Chiral Rabi model with a cross-Kerr term: which of two sectors lies lower

A doublet (σz = ±1, σ₊ = σ₋† = |↑⟩⟨↓|) couples to untruncated oscillators a and b. In units of a's quantum,
H = a†a + b†b + σz + 0.05a†a b†b + 0.8(aσ₊ + a†σ₋) + 0.8(b†σ₊ + bσ₋).
E₁ is the lowest energy among the states that H connects to |0,0,↓⟩ (no quanta in a, none in b), and E₂ the same for |0,1,↓⟩. Enclose E₂ − E₁.

Bounds, which may include a small safety margin, are rounded outwards (lower ones down, upper ones up), and pivots are rounded down. Gaps come from the printed numbers.

First sector. aσ₊ annihilates |0,0,↓⟩, and b†σ₊ and a†σ₋ alternately generate |0,0,↓⟩, |0,1,↑⟩, |1,1,↓⟩, |1,2,↑⟩, |2,2,↓⟩, …. In this chain d(n) = ⟨n|H|n⟩ and β(n) = ⟨n−1|H|n⟩², counting sites from 0.
|j,j,↓⟩: d(2j) = j + j − 1 + 0.05j² = 0.05j² + 2j − 1, β(2j) = 0.64j.
|j,j+1,↑⟩: d(2j+1) = j + (j+1) + 1 + 0.05j(j+1) = 0.05j² + 2.05j + 2, β(2j+1) = 0.64(j+1).
Thus d = −1, 2, 1.05, 4.1, 3.2, 6.3, 5.45, 8.6, … and β = 0, 0.64, 0.64, 1.28, 1.28, 1.92, 1.92, 2.56, ….

Second sector. aσ₊ annihilates |0,1,↓⟩, and b†σ₊ and a†σ₋ alternately generate |0,1,↓⟩, |0,2,↑⟩, |1,2,↓⟩, |1,3,↑⟩, |2,3,↓⟩, ….
|j,j+1,↓⟩: d(2j) = j + (j+1) − 1 + 0.05j(j+1) = 0.05j² + 2.05j, β(2j) = 0.64j.
|j,j+2,↑⟩: d(2j+1) = j + (j+2) + 1 + 0.05j(j+2) = 0.05j² + 2.1j + 3, β(2j+1) = 0.64(j+2).
Thus d = 0, 3, 2.1, 5.15, 4.3, 7.4, 6.6, 9.75, … and β = 0, 1.28, 0.64, 1.92, 1.28, 2.56, 1.92, 3.2, ….

In the first sector, ψ = (50, −14, 5, −1) has Σψ² = 2722 and Σdψ² = −2500 + 392 + 26.25 + 4.1 = −2077.65, and the links subtract 2(700√0.64 + 70√0.64 + 5√1.28) ≥ 1243.3, so ⟨H⟩ ≤ (−2077.65 − 1243.3)/2722 ≤ −1.22. For any weight q > 0, a link can lower the energy by at most qψ(n)² + (β/q)ψ(n−1)², by a completed square. So H ≥ diag R, with R(n) = d(n) − q(n) − β(n+1)/q(n+1) and q(0) = 0. In the second sector, q(2j) = 1.6j and q(2j+1) = 1.6(j+2) give
R(2j) = 0.05j² + 2.05j − 1.6j − 0.4 = 0.05j² + 0.45j − 0.4,
R(2j+1) = 0.05j² + 2.1j + 3 − 1.6(j+2) − 0.4 = 0.05j² + 0.5j − 0.6.
Beyond site 3, R(n) ≥ R(5) = 0.6 ≥ x = −0.413, so there the pivots of H − x, eliminated inwards by p(n) = d(n) − x − β(n+1)/p(n+1), are at least q(n). From q(4) = 3.2, rounding down:
p(3): 5.563 − 1.28/3.2 → 5.163
p(2): 2.513 − 1.92/5.163 → 2.141
p(1): 3.413 − 0.64/2.141 → 3.114
p(0): 0.413 − 1.28/3.114 → 0.001
All are positive, so E₂ ≥ −0.413 > −1.22 ≥ E₁.

Conversely, for E₂, ψ = (50, −18, 7, −2) has Σψ² = 2877 and Σdψ² = 972 + 102.9 + 20.6 = 1095.5, and the links subtract 2(900√1.28 + 126√0.64 + 14√1.92) ≥ 2276.8, so ⟨H⟩ ≤ (1095.5 − 2276.8)/2877 ≤ −0.41. For E₁, q(2j) = 1.6j and q(2j+1) = 1.6(j+1) give
R(2j) = 0.05j² + 2j − 1 − 1.6j − 0.4 = 0.05j² + 0.4j − 1.4,
R(2j+1) = 0.05j² + 2.05j + 2 − 1.6(j+1) − 0.4 = 0.05j² + 0.45j.
Beyond site 3, R(n) ≥ R(4) = −0.4 ≥ x = −1.222, and from q(4) = 3.2:
p(3): 5.322 − 1.28/3.2 → 4.922
p(2): 2.272 − 1.28/4.922 → 2.011
p(1): 3.222 − 0.64/2.011 → 2.903
p(0): 0.222 − 0.64/2.903 → 0.001
Hence 0.807 ≤ E₂ − E₁ ≤ −0.41 + 1.222 = 0.812.

With more digits, and the two gaps' sum relative to the splitting of about 0.809:
last site kept | E₁ | E₂ | both gaps/splitting | decided | time
1 | [−1.227, −1.199] | [−0.424, −0.378] | 0.091 | yes | 5 ms
2 | [−1.2222, −1.2179] | [−0.4118, −0.4062] | 0.012 | yes | 8 ms
3 | [−1.22053, −1.22031] | [−0.41130, −0.41087] | 8.0e-4 | yes | 6 ms
4 | [−1.220478, −1.220461] | [−0.411178, −0.411149] | 5.7e-5 | yes | 5 ms
So 0.809283 ≤ E₂ − E₁ ≤ 0.809329 from the last row, against 1 without the coupling. The last row's upper states have ⟨a†a⟩ ≈ 0.0116, ⟨b†b⟩ ≈ 0.0819 and ⟨σz⟩ ≈ −0.859, against ⟨a†a⟩ ≈ 0.0171, ⟨b†b⟩ ≈ 1.13 and ⟨σz⟩ ≈ −0.768 (uncertified).

With the couplings scaled by λ:
λ | E₂ − E₁
0.25 | [0.986, 0.987]
0.5 | [0.948, 0.949]
0.75 | [0.887, 0.888]
1 | [0.809, 0.810]
1.25 | [0.719, 0.720]
1.5 | [0.625, 0.626]
2 | [0.446, 0.447]